Four estimates tested against bounds for a lattice exciton on a wheel with seven spokes

The bonds ⟨ij⟩ are 1–2, 1–7, 1–8, 2–3, 2–8, 3–4, 3–8, 4–5, 4–8, 5–6, 5–8, 6–7, 6–8, 7–8. An electron hops with amplitude −t and a hole with −t′. They have energy U on the same site and V on bonded sites. On which side of the lowest eigenvalue E₀ do the usual estimates from three moments of a state φ fall?
  (a) t = 2; t′ = 2; U = −6; V = −1; φ is built from a configuration of lowest energy
  (b) t = 1; t′ = 2 on 1–2, 1–7, 2–3, 3–4, 4–5, 5–6, 6–7 and 4 elsewhere; U = −4; V = 0; φ is built from a configuration of lowest energy

Bounds are rounded outwards (lower ones down, upper ones up), while estimates and Ritz values are rounded to the nearest. Percentages come from the rounded numbers as printed.

(a) Let ψ depend on the particles' sites, in the order named. No off-diagonal element is positive, so by Perron–Frobenius some ground state is nonnegative and has every symmetry. Up to the site permutations (1 2 3 4 5 6 7) and (1 2)(3 7)(4 6), the amplitudes (with their weights) are ψ₁ on [1,1] (7), ψ₂ on [1,2] (14), ψ₃ on [1,3] (14), ψ₄ on [1,4] (14), ψ₅ on [1,8] (7), ψ₆ on [8,1] (7), ψ₇ on [8,8] (1). The weight w counts the configurations that share an amplitude. H is symmetric for the squared norm Σ wψ², and ⟨H⟩ = Σ wψ(Hψ)/Σ wψ². On the amplitudes, H acts as
  (Hψ)₁ = −6ψ₁ − 8ψ₂ − 2ψ₅ − 2ψ₆
  (Hψ)₂ = −4ψ₁ − ψ₂ − 4ψ₃ − 2ψ₅ − 2ψ₆
  (Hψ)₃ = −4ψ₂ − 4ψ₄ − 2ψ₅ − 2ψ₆
  (Hψ)₄ = −4ψ₃ − 4ψ₄ − 2ψ₅ − 2ψ₆
  (Hψ)₅ = −2ψ₁ − 4ψ₂ − 4ψ₃ − 4ψ₄ − 5ψ₅ − 2ψ₇
  (Hψ)₆ = −2ψ₁ − 4ψ₂ − 4ψ₃ − 4ψ₄ − 5ψ₆ − 2ψ₇
  (Hψ)₇ = −14ψ₅ − 14ψ₆ − 6ψ₇

φ = (1, 0, 0, 0, 0, 0, 0) has Hφ = (−6, −4, 0, 0, −2, −2, 0) and H²φ = (76, 36, 24, 8, 38, 38, 56). Its means of H, H² and H³ are −42/7, 532/7, −6272/7, so its energy is η = −6, with variance σ² = 40 and third central moment κ = 40. In the span of φ and Hφ, the Ritz values are η + y ± √(y² + σ²) with y = κ/(2σ²), here −11/2 ± √(1/4 + 40) ≈ −11.844, 0.844, and φ's squared overlap with the lower state is p = [1 + y/√(y² + σ²)]/2 ≈ 0.539.

For any positive ψ, the lowest level is a weighted average of the entry-by-entry ratios Hψ/ψ, as the overlap of ψ with that nonnegative ground state shows. So the least ratio is a lower bound (Barta), while ⟨H⟩ is an upper bound. ψ = (15, 11, 10, 9, 20, 20, 49) gives Hψ = (−258, −191, −160, −156, −348, −348, −854), with ratios of about −17.2, −17.36, −16, −17.33, −17.4, −17.4, −17.43. The least gives E₀ ≥ −122/7 ≥ −17.4286, and ⟨H⟩ = (−27090 − 29414 − 22400 − 19656 − 48720 − 48720 − 41846)/(1575 + 1694 + 1400 + 1134 + 2800 + 2800 + 2401) ≤ −17.2302.

Hence −17.4286 ≤ E₀ ≤ −17.2302, a gap of 1.8% of the trial energy's depth below the best unsymmetrized configuration (at −6). Numerically (uncertified) E₀ ≈ −17.2405, so the lower bound has 95% of the slack.

Set against that enclosure, the estimates from φ (with the Ritz values and p unrounded) are
  Weinstein, η − σ: −12.325, above E₀
  Temple, η − σ²/(β − η) with the upper Ritz value for β: −11.844, above E₀
  Davidson, which multiplies the lower Ritz value's gain on η by 2 − p: −14.536, above E₀
  connected moments, η − σ⁴/κ: −46.000, below E₀
Temple's formula has returned the lower Ritz value, an upper bound: it needs a β that is at most the second level. Weinstein's interval η ± σ always holds some level, but here not the lowest.

(b) Now
  (Hψ)₁ = −4ψ₁ − 6ψ₂ − 4ψ₅ − ψ₆
  (Hψ)₂ = −3ψ₁ − 3ψ₃ − 4ψ₅ − ψ₆
  (Hψ)₃ = −3ψ₂ − 3ψ₄ − 4ψ₅ − ψ₆
  (Hψ)₄ = −3ψ₃ − 3ψ₄ − 4ψ₅ − ψ₆
  (Hψ)₅ = −4ψ₁ − 8ψ₂ − 8ψ₃ − 8ψ₄ − 2ψ₅ − ψ₇
  (Hψ)₆ = −ψ₁ − 2ψ₂ − 2ψ₃ − 2ψ₄ − 4ψ₆ − 4ψ₇
  (Hψ)₇ = −7ψ₅ − 28ψ₆ − 4ψ₇

φ = (1, 0, 0, 0, 0, 0, 0) has Hφ = (−4, −3, 0, 0, −4, −1, 0) and H²φ = (51, 29, 26, 17, 48, 14, 56). Its means of H, H² and H³ are −28/7, 357/7, −4088/7, so η = −4, with σ² = 35 and κ = −100. The Ritz values are −38/7 ± √(100/49 + 35) ≈ −11.515, 0.658, and p ≈ 0.383.

ψ = (14, 11, 11, 11, 24, 23, 59) gives Hψ = (−241, −194, −185, −185, −427, −408, −1048), with ratios of about −17.21, −17.64, −16.82, −16.82, −17.79, −17.74, −17.76. The least gives E₀ ≥ −427/24 ≥ −17.7917, and ⟨H⟩ = (−23618 − 29876 − 28490 − 28490 − 71736 − 65688 − 61832)/(1372 + 1694 + 1694 + 1694 + 4032 + 3703 + 3481) ≤ −17.5285.

Hence −17.7917 ≤ E₀ ≤ −17.5285, a gap of 1.9% of the trial energy's depth below the best unsymmetrized configuration (at −4). Numerically E₀ ≈ −17.5402, so the lower bound has 96% of the slack.

Set against that enclosure, the estimates from φ (with the Ritz values and p unrounded) are
  Weinstein: −9.916, above E₀
  Temple: −11.515, above E₀
  Davidson: −16.154, above E₀
  connected moments: 8.250, above E₀